Sharing the field among bonds: the XYZ model in a field on an infinite comb

Each site has a spin ½ with Pauli matrices X, Y, Z, and a string is a product of these. H is the sum of h over all shifts of the site numbers by multiples of 2. Enclose the ground-state energy per cell, e₀, for
  (a) h = −2X₁X₂ − Y₁Y₂ − 2X₁X₃ − Y₁Y₃ − 8Z₁ − 8Z₂
  (b) h = −4X₁X₂ − 2Y₁Y₂ − 4X₁X₃ − Y₁Y₃ − 8Z₁ − Z₂
  (c) h = −3X₁X₂ − 3X₁X₃ − Z₁ − 4Z₂

Bounds are rounded outwards (lower ones down, upper ones up). Percentages come from the rounded numbers as printed.

(a) Giving each term its own lowest eigenvalue, e₀ ≥ −22. On one bond, ZZ = q = ±1 is conserved, so YY = −qXX and the second Z is q times the first. That leaves two anticommuting strings, so xXX + yYY + zZZ with fields −b and −b′ has the lowest level qz − √((x − qy)² + (b + qb′)²), listed below for q = 1 and then −1. Each site's field may be divided among its bonds so as to raise the total. Split h, up to shifts, into the left sides of
  −2X₁X₂ − Y₁Y₂ − (1/2)Z₁ − 8Z₂ ≥ min(−√(1² + (17/2)²), −√(3² + (15/2)²)) = −√293/2
  −2X₁X₃ − Y₁Y₃ − (7/2)Z₁ − 4Z₃ ≥ min(−√(1² + (15/2)²), −√(3² + (1/2)²)) = −√229/2
So e₀ ≥ −√229/2 − √293/2 ≥ −16.1250.

For an upper bound, take the state with Z₁ = Z₂ = 1, repeated every two sites. Only products of the fixed strings have nonzero means, so ⟨X₁X₂⟩ = ⟨Y₁Y₂⟩ = ⟨X₁X₃⟩ = ⟨Y₁Y₃⟩ = 0. This gives ⟨h⟩ = −8 − 8 = −16.

Hence −16.1250 ≤ e₀ ≤ −16, a gap of 0.78% of the trial energy's depth below the spectrum's mean (at 0). A ring of 12 sites gives −16.066 (uncertified).

(b) Term by term, e₀ ≥ −20. Split h, up to shifts, into the left sides of
  −4X₁X₂ − 2Y₁Y₂ − 4Z₁ − Z₂ ≥ min(−√(2² + 5²), −√(6² + 3²)) = −3√5
  −4X₁X₃ − Y₁Y₃ − 2Z₁ − 2Z₃ ≥ min(−√(3² + 4²), −√(5² + 0²)) = −5
So e₀ ≥ −5 − 3√5 ≥ −11.7083.

For an upper bound, take the state (unnormalized, with Z = 1 on ↑), repeated every two sites:
  7|↑↑⟩ + 6|↑↓⟩ + 4|↓↑⟩ + 2|↓↓⟩ on sites 1 and 2, with ⟨X₁⟩ = 16/21, ⟨Y₁⟩ = 0, ⟨Z₁⟩ = 13/21, ⟨Z₂⟩ = 5/21, ⟨X₁X₂⟩ = 76/105, ⟨Y₁Y₂⟩ = 4/21
A term's mean is the product of its parts' means in the blocks. This gives ⟨h⟩ = −4·(76/105) − 2·(4/21) − 4·(16/21)·(16/21) − 8·(13/21) − 5/21 ≤ −10.7886.

Hence −11.7083 ≤ e₀ ≤ −10.7886, a gap of 8.5% of the trial energy's depth below the spectrum's mean (at 0). A ring of 12 sites gives −10.825.

(c) Term by term, e₀ ≥ −11. Split h, up to shifts, into the left sides of
  −3X₁X₂ − 4Z₂ ≥ min(−√(3² + 4²), −√(3² + 4²)) = −5
  −3X₁X₃ − (1/2)Z₁ − (1/2)Z₃ ≥ min(−√(3² + 1²), −√(3² + 0²)) = −√10
So e₀ ≥ −5 − √10 ≥ −8.1623.

For an upper bound, take the state, repeated every two sites:
  7|↑↑⟩ + 2|↑↓⟩ + 6|↓↑⟩ + 2|↓↓⟩ on sites 1 and 2, with ⟨X₁⟩ = 92/93, ⟨Z₁⟩ = 13/93, ⟨Z₂⟩ = 77/93, ⟨X₁X₂⟩ = 52/93
This gives ⟨h⟩ = −3·(52/93) − 3·(92/93)·(92/93) − 13/93 − 4·(77/93) ≤ −8.0648.

Hence −8.1623 ≤ e₀ ≤ −8.0648, a gap of 1.2% of the trial energy's depth below the spectrum's mean (at 0). A ring of 12 sites gives −8.070.